Envelope bounds from Coulomb and oscillator tangents

(a) A particle in four dimensions has H = −∇² + V with V = 4r² + √r (ħ²/2m = 1). E(n, ℓ) is the level with n radial nodes and angular momentum ℓ. Enclose E(0, 2), E(1, 0) and E(1, 5).
(b) As in (a), with V = 4r² + 8√r.

Bounds are rounded outwards (lower ones down, upper ones up). Percentage gaps come from the rounded numbers as printed.

(a) Here V′ = 8r + 1/(2√r), and
  (r²V′)′ = 24r² + 3√r/4 ≥ 0
  (V′/r)′ = −3/(4r^(5/2)) ≤ 0
So V is convex in −1/r and concave in r². It lies above each tangent A − Z/r, with levels A − Z²/(2n + 2ℓ + 3)², and below each tangent B + ω²r², with levels B + ω(4n + 2ℓ + 4).

E(0, 2). The best Coulomb contact solves r³V′ = 49/2, near r = 1.31. At r = 81/64, Z = r²V′ = 554769/32768 and A = V + rV′ = 21411/1024, so E ≥ 21411/1024 − (554769/229376)² > 15.0. For the oscillator r³V′ = 32 near 1.40. At r = 36/25, ω² = V′/(2r) = 3581/864 and B = V − rV′/2 = 9/10, so E ≤ 9/10 + 8√(3581/864) = 9/10 + √21486/9 < 17.2.

E(1, 0). The best Coulomb contact solves r³V′ = 25/2, near r = 1.10. At r = 169/144, Z = r²V′ = 5064085/373248 and A = V + rV′ = 31369/1728, so E ≥ 31369/1728 − (1012817/373248)² > 10.7. For the oscillator r³V′ = 32 near 1.40. At r = 25/16, ω² = V′/(2r) = 516/125 and B = V − rV′/2 = 15/16, so E ≤ 15/16 + 8√(516/125) < 17.2.

E(1, 5). The best Coulomb contact solves r³V′ = 225/2, near r = 1.93. At r = 49/25, Z = r²V′ = 1925259/31250 and A = V + rV′ = 60249/1250, so E ≥ 60249/1250 − (641753/156250)² > 31.3. For the oscillator r³V′ = 162 near 2.11. At r = 9/4, ω² = V′/(2r) = 110/27 and B = V − rV′/2 = 9/8, so E ≤ 9/8 + 18√(110/27) = 9/8 + 2√330 < 37.5.

The bounds, and their gap as a share of the state's kinetic energy, are
level | lower | upper | numerical (uncertified) | kinetic energy (uncertified) | gap
E(0, 2) | 15.0 | 17.2 | 17.16 | 8.15 | 27%
E(1, 0) | 10.7 | 17.2 | 17.10 | 8.14 | 80%
E(1, 5) | 31.3 | 37.5 | 37.41 | 18.2 | 34%

(b) Here V′ = 8r + 4/√r, and
  (r²V′)′ = 24r² + 6√r ≥ 0
  (V′/r)′ = −6/r^(5/2) ≤ 0
So V is convex in −1/r and concave in r².

E(0, 2). The best Coulomb contact solves r³V′ = 49/2, near r = 1.22. At r = 81/64, Z = r²V′ = 718065/32768 and A = V + rV′ = 33507/1024, so E ≥ 33507/1024 − (718065/229376)² > 22.9. For the oscillator r³V′ = 32 near 1.32. At r = 49/36, ω² = V′/(2r) = 1804/343 and B = V − rV′/2 = 7, so E ≤ 7 + 8√(1804/343) = 7 + 16√3157/49 < 25.4.

E(1, 0). The best Coulomb contact solves r³V′ = 25/2, near r = 1.01. At r = 1, Z = r²V′ = 12 and A = V + rV′ = 24, so E ≥ 24 − (12/5)² = 456/25 > 18.2. For the oscillator r³V′ = 32 near 1.32. At r = 36/25, ω² = V′/(2r) = 557/108 and B = V − rV′/2 = 36/5, so E ≤ 36/5 + 8√(557/108) = 36/5 + 4√1671/9 < 25.4.

E(1, 5). The best Coulomb contact solves r³V′ = 225/2, near r = 1.85. At r = 16/9, Z = r²V′ = 39680/729 and A = V + rV′ = 1456/27, so E ≥ 1456/27 − (7936/2187)² > 40.7. For the oscillator r³V′ = 162 near 2.04. At r = 49/25, ω² = V′/(2r) = 1622/343 and B = V − rV′/2 = 42/5, so E ≤ 42/5 + 18√(1622/343) < 47.6.

The bounds, and their gap as a share of the state's kinetic energy, are
level | lower | upper | numerical (uncertified) | kinetic energy (uncertified) | gap
E(0, 2) | 22.9 | 25.4 | 25.12 | 9.20 | 27%
E(1, 0) | 18.2 | 25.4 | 24.67 | 9.14 | 79%
E(1, 5) | 40.7 | 47.6 | 47.17 | 19.4 | 36%